Freezing one spin at a time: a lower bound for a 12-site piece of the triangular lattice in the Hubbard model

The sites, with one orbital each, lie on a triangular grid:

         1
   2       3   4   5
 6   7   8       9
          10  11
            12

The 15 nearest-neighbour bonds are 3–4–5, 6–7–8, 10–11–12, 1–3, 2–6, 2–7, 3–8, 4–9, 5–9, 8–10, 9–11 and 10–12. The Hamiltonian is H = −t Σ hᵢⱼ + U Σ nᵢ↑nᵢ↓, where hᵢⱼ = Σσ (c†ᵢσ cⱼσ + h.c.) hops along a bond. Here t = −1 and U = 4, so energies are in units of |t|.

We bound E₀, the lowest energy of this finite lattice model with six electrons, from below using only 12×12 matrices.

Bounds are rounded outwards (lower ones down, upper ones up), unless marked “about”. Gaps and percentages come from the printed numbers.

The one-electron levels are −2.243, −1.644, −1.445, −1 (twice), −0.664, −0.441, 0.291, 1.398, 1.886, 2.181 and 2.682, so six free electrons close a shell below a gap of 0.445. Minimizing the one-body part and the interaction separately gives about −10.66. From above, the best determinant found, which breaks spin symmetry with |n↑ − n↓| up to 0.62, gives −8.326 and a Lanczos vector of spin 1 over 48,400 determinants gives E₀ ≤ −8.763, a correlation energy of 0.437.

Every multiplet has a state with three electrons of each spin. Write H = H↑ + H↓, where H↑ has the up spins' one-body terms and half of the interaction. The down electrons don't move in H↑ (a Falicov–Kimball model), so its minimum is found by freezing them on three sites, raising those by 2, and filling the lowest three levels. H↓ has the same minimum. There are 220 patterns, in 175 symmetry classes, and all were bounded in interval arithmetic in <0.01 s. These are the lowest eight and the highest two. A bond is cut if just one of its ends holds a frozen electron.

frozen on | equivalent patterns | bonds cut | moving electrons there | energy ≥
{1, 2, 6} | 1 | 3 | 0.04 | −5.1489
{2, 6, 12} | 1 | 4 | 0.05 | −5.1224
{2, 6, 7} | 1 | 1 | 0.03 | −5.0974
{1, 2, 12} | 2 | 5 | 0.05 | −5.0904
{2, 5, 6} | 1 | 4 | 0.05 | −5.0863
{2, 5, 12} | 2 | 6 | 0.05 | −5.0249
{1, 2, 7} | 2 | 4 | 0.06 | −4.9955
{2, 10, 12} | 2 | 5 | 0.07 | −4.9856
{3, 8, 11} | 1 | 7 | 0.34 | −3.9934
{3, 8, 9} | 1 | 7 | 0.35 | −3.9873

With {1, 2, 6} frozen, the filled levels are −2.176, −1.620 and −1.353, and the next is −0.830. Before rounding, the filled levels add up to the table's first energy, so E₀ ≥ 2×(−5.1489) = −10.2978. That closes 19% of the distance from −10.66 to the upper bound and leaves 351% of the correlation energy.

Nothing yet makes the frozen and the moving electrons share one density, as the two spins do at Sᶻ = 0 in any multiplet. Adding Σ wᵢ(nᵢ↑ − nᵢ↓) to H↑ and subtracting it from H↓ leaves H unchanged, and keeps the halves mirror images. A moving electron now pays wᵢ and a frozen one −wᵢ. The table gives mean densities per spin and site for the pattern above, each rounded on its own, and tuned values of w, with w₁ = 0.

equivalent sites | frozen | moving | trial state | w
1 | 1 | 0.02 | 0.11 | 0
2, 6 | 1 | 0.01 | 0.30 | 0.05
3 | 0 | 0.35 | 0.26 | 0.37
4 | 0 | 0.47 | 0.26 | 0.21
5 | 0 | 0.27 | 0.20 | 0.08
7 | 0 | 0.19 | 0.27 | 0.14
8 | 0 | 0.38 | 0.26 | 0.38
9 | 0 | 0.39 | 0.29 | 0.23
10 | 0 | 0.32 | 0.23 | 0.16
11 | 0 | 0.39 | 0.28 | 0.32
12 | 0 | 0.18 | 0.24 | 0.04

lowest patterns now | bonds cut | filled levels' sum ≥ | Σw over the pattern | energy ≥
{2, 6, 7} | 1 | −4.4379 | 0.24 | −4.6779
{2, 7, 8} | 4 | −4.1053 | 0.57 | −4.6753
{2, 8, 10} | 6 | −4.0831 | 0.59 | −4.6731
{9, 11, 12} | 4 | −4.0828 | 0.59 | −4.6728
{1, 3, 4} | 3 | −4.0919 | 0.58 | −4.6719
{3, 4, 8} | 5 | −3.7084 | 0.96 | −4.6684

So E₀ ≥ 2×(−4.6779) = −9.3558, and the gap shrinks by 61%, to 136% of the correlation energy. For other U and electron numbers N the same steps give:

U | N | a lowest pattern at w = 0 | bonds cut | E₀ ≥ | with tuned w | E₀ ≤ (determinant)
−4 | 6 | {3, 7, 11} | 9 | −17.706 | −17.422 | −15.985
0.5 | 6 | {1, 2, 6} | 3 | −10.578 | −10.250 | −10.189
2 | 6 | {1, 2, 6} | 3 | −10.413 | −9.536 | −8.950
8 | 6 | {1, 2, 6} | 3 | −10.191 | −9.234 | −7.995
16 | 6 | {1, 2, 6} | 3 | −10.111 | −9.154 | −7.995
4 | 2 | {5} | 2 | −4.482 | −4.207 | −3.970
4 | 4 | {2, 6} | 2 | −7.703 | −7.234 | −6.526
4 | 8 | {1, 2, 5, 6} | 5 | −11.496 | −10.733 | −9.236
4 | 10 | {1, 4, 5, 8, 9} | 6 | −11.306 | −10.618 | −8.002
4 | 12 | {1, 2, 4, 8, 9, 12} | 12 | −8.768 | −8.393 | −5.831